Is there a complete gap above band 2 of a hexagonal lattice with space group P6₃mc?

An atom in the infinite continuum has H = −∇² + V with

V = −[sin x − sin y − sin(x − y)] sin z + sin 2z.

The coordinates are the phases bᵢ·r of the cell's reciprocal basis, so ∇² = ∂x² + ∂x∂y + ∂y² + 0.5∂z², with energies in units of ħ²b₁²/2m. Reciprocal vectors G = (h, j, l) have integer entries, and |G|² = h² + hj + j² + 0.5l². Bound Δ = min E₃(k) − max E₂(k), over the whole Brillouin zone of the primitive cell.

Bounds are rounded outwards (lower ones down, upper ones up), and squared distances are rounded up. Percentages and bounds on Δ come from the printed numbers, unless marked “before rounding” or “by slope”.

Term by term V ≥ −(1×3 + 1×1) = −4, and subdividing the cell proves V ≥ v = −3.13. Treated as separate oscillators (uncertified), the wells give Δ ≈ 1.5.

well at (in units of π) | per primitive cell | V | curvatures κ | quanta √(2κ) | lowest level
(2/3, 4/3, 0.65) | 2 | −3.12 | 1.16, 1.16, 2.77 | 1.52, 1.52, 2.35 | −0.43

Symmetry and time reversal leave 1/24 of the zone, a polyhedron with corners Γ = (0, 0, 0), A = (0, 0, 1/2), M = (1/2, 0, 0), K = (1/3, 1/3, 0), L = (1/2, 0, 1/2) and H = (1/3, 1/3, 1/2), where |k|² ≤ 11/24. Plane waves up to a cutoff give upper bounds. On the rest H(k) ≥ d(G) = (|G| − |k|max)² − 3.13. If every d exceeds 0.4, subtracting Σ V|G⟩⟨G|V/(d − 0.4) over them (Schur) gives a lower matrix, whose levels below 0.4 are lower bounds at every k. Where a coarse search puts the edges, the two matrices give:

G² up to | waves | least d | E₂ at (1/6, 1/6, 0) | E₃ at K
2 | 23 | (√3 − 0.677)² − 3.13 ≈ −2.0 | ≤ −0.392, no lower bound | ≤ 0.239, no lower bound
4.5 | 73 | (√5 − 0.677)² − 3.13 ≈ −0.7 | ≤ −0.730, no lower bound | ≤ 0.000, no lower bound
7.5 | 157 | (√8 − 0.677)² − 3.13 ≈ 1.5 | [−0.786, −0.751] | [−0.050, −0.011]
11.5 | 273 | (√12 − 0.677)² − 3.13 ≈ 4.6 | [−0.7585, −0.7572] | [−0.01895, −0.01860]

With 273 waves, the symmetry points and corners show that Δ ≤ −0.018 + 0.762 = 0.744:

k | levels for V = 0 | lower bands, roughly | E₂ | E₃
Γ | 0, 1/2 (×2) | −0.82 | [−0.764, −0.761] | [0.330, 0.332]
A | 1/8 (×2), 9/8 (×14) | −0.79 | [−0.796, −0.794] | [0.346, 0.348]
M | 1/4 (×2), 3/4 (×6) | −0.78 | [−0.762, −0.759] | [−0.006, −0.004]
K | 1/3 (×3) | −0.77 | [−0.768, −0.765] | [−0.019, −0.018]
L | 3/8 (×4) | −0.77 | [−0.771, −0.768] | [0.038, 0.041]
H | 11/24 (×6) | −0.76 | [−0.768, −0.764] | [0.047, 0.050]

In between, use that H(k) − |k|² is affine in k. Cut the domain into eight cells and freeze the two lowest states of each centre. Their top Ritz value is at least E₂ and convex in k, so the corners prove E₂ ≤ −0.645:

corners (worst 6 cells) | top Ritz value there
Γ, M, K, (1/6, 1/6, 1/4) | −0.645, −0.706, −0.685, −0.736
Γ, M, (1/4, 0, 1/4), (1/6, 1/6, 1/4) | −0.689, −0.678, −0.754, −0.743
(1/6, 1/6, 1/4), A, L, H | −0.741, −0.684, −0.713, −0.684
(1/4, 0, 1/4), A, L, (1/6, 1/6, 1/4) | −0.755, −0.724, −0.685, −0.743
(1/6, 1/6, 1/4), M, L, H | −0.721, −0.691, −0.732, −0.705
(1/6, 1/6, 1/4), M, K, H | −0.716, −0.702, −0.728, −0.694

For E₃, cut the domain afresh, and in each cell add to the lower matrix a large multiple of the projector on the centre's two lowest states. That has rank two, so the least eigenvalue μ is still at most E₃. For any point c, μ − |k − c|² is concave in k, so its least value at the corners bounds the whole cell. With rounded entries this gives E₃ ≥ −0.060, as the worst cell keeps the better bound that the same test gave on a larger cell, from which it was cut:

corners (worst 6 cells) | μ there | c | squared distance to c | least difference | bound kept from a larger cell
Γ, M, (1/4, 0, 1/4), (1/6, 1/6, 1/4) | 0.285, −0.062, 0.106, 0.081 | M | 0.250, 0, 0.094, 0.115 | −0.062 | −0.060 on Γ, M, L, (1/6, 1/6, 1/4)
(1/6, 1/6, 0), M, K, (1/6, 1/6, 1/4) | 0.063, −0.022, −0.041, 0.076 | (0.4, 0.2, 0) | 0.064, 0.030, 0.014, 0.095 | −0.055 | –
Γ, A, L, H | 0.251, 0.297, −0.026, −0.025 | (0.35, 0.16, 0.43) | 0.297, 0.207, 0.027, 0.030 | −0.055 | –
(1/6, 1/6, 1/4), M, K, H | 0.056, −0.011, −0.028, 0.038 | (0.4, 0.2, 0.12) | 0.072, 0.038, 0.021, 0.086 | −0.049 | –
(1/6, 1/6, 1/4), M, L, H | 0.059, −0.011, 0.029, 0.029 | (0.43, 0.13, 0.2) | 0.063, 0.033, 0.058, 0.077 | −0.048 | –
(1/4, 0, 1/4), M, L, (1/6, 1/6, 1/4) | 0.091, −0.022, 0.011, 0.077 | (0.5, 0, 0.18) | 0.065, 0.017, 0.052, 0.086 | −0.041 | –

Conversely, E₂ ≥ −0.7585 at (1/6, 1/6, 0) and E₃ ≤ −0.0186 at K, so Δ ≤ 0.7399. The slack is the distance to that, as a share of its size. Now bisect the worst cell repeatedly, each half keeping its parent's bound if that is better. Here the corner values and distances aren't rounded. For comparison, the last column uses only that √(E + 3.13) has slope at most 1 in k, with at least as many cells.

cells | max E₂ ≤ | min E₃ ≥ | Δ ≥ | slack | time | Δ ≥, by slope
3 + 3 | −0.577 | −0.063 | 0.514 | 31% | 0.3 s | −1.999
8 + 8 | −0.645 | −0.060 | 0.585 | 21% | 1.2 s | −1.388
40 + 40 | −0.724 | −0.026 | 0.698 | 5.7% | 7.9 s | −0.448
200 + 200 | −0.7491 | −0.0190 | 0.7301 | 1.3% | 43 s | 0.116
800 + 200 | −0.7554 | −0.0190 | 0.7364 | 0.47% | 70 s | 0.368

So 0.7364 ≤ Δ ≤ 0.7399, and the gap is complete. Before rounding, the cutoff's uncertainty in the two levels behind the upper bound makes up 46% of this interval. The cells that could still hold the edges are too spread out to locate them. The oscillator estimate is about 2.0 times the gap.

The same proof at other depths gives:

V scaled by | max E₂ | min E₃ | Δ
0.25 | [0.358, 0.361] | [0.308, 0.312] | [−0.053, −0.046]
0.5 | [0.045, 0.052] | [0.244, 0.247] | [0.192, 0.202]
0.75 | [−0.333, −0.324] | [0.135, 0.137] | [0.459, 0.470]
1 | [−0.7585, −0.7554] | [−0.0190, −0.0186] | [0.7364, 0.7399]

The gap opens between 0.25 and 0.5 times this depth.